Seven quantum particles joined as a network of 14 bonds: bounds from springs

Seven distinguishable particles of mass 1, except that number 2 has mass 4, move in the two-dimensional continuum at zero total momentum. They are bonded along 14, 17, 25, 26, 27, 34, 35, 36, 37, 45, 46, 56, 57, 67, and H = Σpᵢ²/2mᵢ + Σ_bonds v(r), with ħ = 1. Bound the ground-state energy E for v = ln r and v = r⁴.

Bounds are rounded outwards (lower ones down, upper ones up), and the constants in their formulas in the safe direction. Percentages come from the printed numbers.

If the kinetic energy is at least Σap², with each p conjugate to its bond, then E is at least the sum of the lowest levels e(a) of ap² + v. The naive split divides each particle's 1/2m equally among its bonds. Any springs kr²/2 on the bonds give a split that wastes nothing: if their ground state has ⟨r²⟩ = D on a bond, then a = kD²/2 and p = Σₗ⟨rₗ·r⟩pₗ/⟨r²⟩ (optimized Hall–Post). In the tables D, a and e are rounded down in turn, and sums count each bond of a row. For k = 1 the normal modes' z = ω² solve (z − 6)(4z⁵ − 79z⁴ + 582z³ − 1956z² + 2900z − 1460) = 0, and are 1.02, 2.24, 4.47, 5.39, 6, 6.63, so Σω = ΣD ≈ 11.97.
bonds | naive a | D | a
14 | 1/4 + 1/8 = 3/8 | 1.08079 | 0.58405
17 | 1/4 + 1/10 = 7/20 | 1.05865 | 0.56036
25, 26 | 1/24 + 1/10 = 17/120 | 0.69066 | 0.23850
27 | 1/24 + 1/10 = 17/120 | 0.69252 | 0.23979
34 | 1/8 + 1/8 = 1/4 | 0.91269 | 0.41650
35, 36 | 1/8 + 1/10 = 9/40 | 0.86214 | 0.37164
37 | 1/8 + 1/10 = 9/40 | 0.87771 | 0.38518
45, 46 | 1/8 + 1/10 = 9/40 | 0.88099 | 0.38807
56 | 1/10 + 1/10 = 1/5 | 0.81649 | 0.33332
57, 67 | 1/10 + 1/10 = 1/5 | 0.83014 | 0.34456

For v = ln r, scaling gives e(a) ≥ 0.526508 + (ln a)/2. The best springs obey k ∝ 1/D, solved by iteration (0.06 s) and rounded.
bond | naive e | e at k = 1 | tuned k | D | a | e
14 | 0.0360 | 0.2576 | 0.49 | 1.4835 | 0.5391 | 0.2175
17 | 0.0015 | 0.2369 | 0.51 | 1.4276 | 0.5197 | 0.1992
25 (×2) | −0.4507 | −0.1902 | 1 | 0.7283 | 0.2652 | −0.1372
27 | −0.4507 | −0.1875 | 0.98 | 0.7408 | 0.2689 | −0.1302
34 | −0.1667 | 0.0885 | 0.65 | 1.1196 | 0.4073 | 0.0774
35 (×2) | −0.2194 | 0.0315 | 0.72 | 1.0066 | 0.3647 | 0.0221
37 | −0.2194 | 0.0494 | 0.7 | 1.0361 | 0.3757 | 0.0370
45 (×2) | −0.2194 | 0.0532 | 0.69 | 1.0546 | 0.3837 | 0.0475
56 | −0.2783 | −0.0229 | 0.8 | 0.9147 | 0.3346 | −0.0210
57 (×2) | −0.2783 | −0.0063 | 0.77 | 0.9418 | 0.3414 | −0.0109
Summing over bonds gives E ≥ −3.4132 (naive), 0.1984 (k = 1) and 0.2229 (tuned k). Parabolas α + 1.89 kr²/2 that touch v lie above it, so envelope theory gives Σα + Σω ≤ −9.2863 + 10.1784 × √1.89, and E ≤ 4.7067. A Gaussian with variances sD has ⟨H⟩ ≤ 2.5446/s + 7 ln s + 0.74963, so E ≤ 0.6661 at s = 0.364. Write it as exp(−ρ²/4s). Any function of this hyperradius ρ sees at most −0.84820∇² + 14 ln ρ − 16.045 in 12 dimensions, the operator that reproduces those terms, so E ≤ 0.5712.
Thus 0.2229 ≤ E ≤ 0.5712. Relative to ⟨T⟩ = 7, the three splits fall short by 57%, 5.3% and 5.0%, and the envelope misses by 59%. Tuning the springs closes 7% of the gap left at k = 1.

For v = r⁴, scaling gives e(a) ≥ 2.34482 a^(2/3). The best springs obey k ∝ D, solved by iteration (0.06 s) and rounded.
bond | naive e | e at k = 1 | tuned k | D | a | e
14 | 1.219 | 1.63836 | 1 | 1.09839 | 0.60323 | 1.67403
17 | 1.164 | 1.59375 | 0.99 | 1.08322 | 0.58081 | 1.63229
25 (×2) | 0.637 | 0.90178 | 0.72 | 0.79189 | 0.22575 | 0.86935
27 | 0.637 | 0.90503 | 0.72 | 0.78958 | 0.22443 | 0.86595
34 | 0.930 | 1.30773 | 0.89 | 0.97252 | 0.42087 | 1.31686
35 (×2) | 0.867 | 1.21206 | 0.85 | 0.93860 | 0.37441 | 1.21807
37 | 0.867 | 1.24132 | 0.86 | 0.94980 | 0.38791 | 1.24718
45 (×2) | 0.867 | 1.24752 | 0.86 | 0.95009 | 0.38814 | 1.24767
56 | 0.801 | 1.12724 | 0.82 | 0.90350 | 0.33468 | 1.13030
57 (×2) | 0.801 | 1.15244 | 0.83 | 0.91294 | 0.34588 | 1.15538
Summing over bonds gives E ≥ 11.962 (naive), 16.84103 (k = 1) and 16.84755 (tuned k). Parabolas α + 2.69 kr²/2 that touch v lie below it, so envelope theory gives Σα + Σω ≥ −4.542 + 11.048 × √2.69, and E ≥ 13.578. A Gaussian with variances sD has ⟨H⟩ ≤ 2.7621/s + 97.249 s², so E ≤ 17.109 at s = 0.242. Functions of its hyperradius see at most −0.92070∇² + 0.57887 ρ⁴ in 12 dimensions, so E ≤ 17.030.
Thus 16.84755 ≤ E ≤ 17.030. Relative to the best upper bound, the three splits fall short by 30%, 1.1% and 1.1%, and the envelope misses by 20%. Tuning the springs closes 3% of the gap left at k = 1.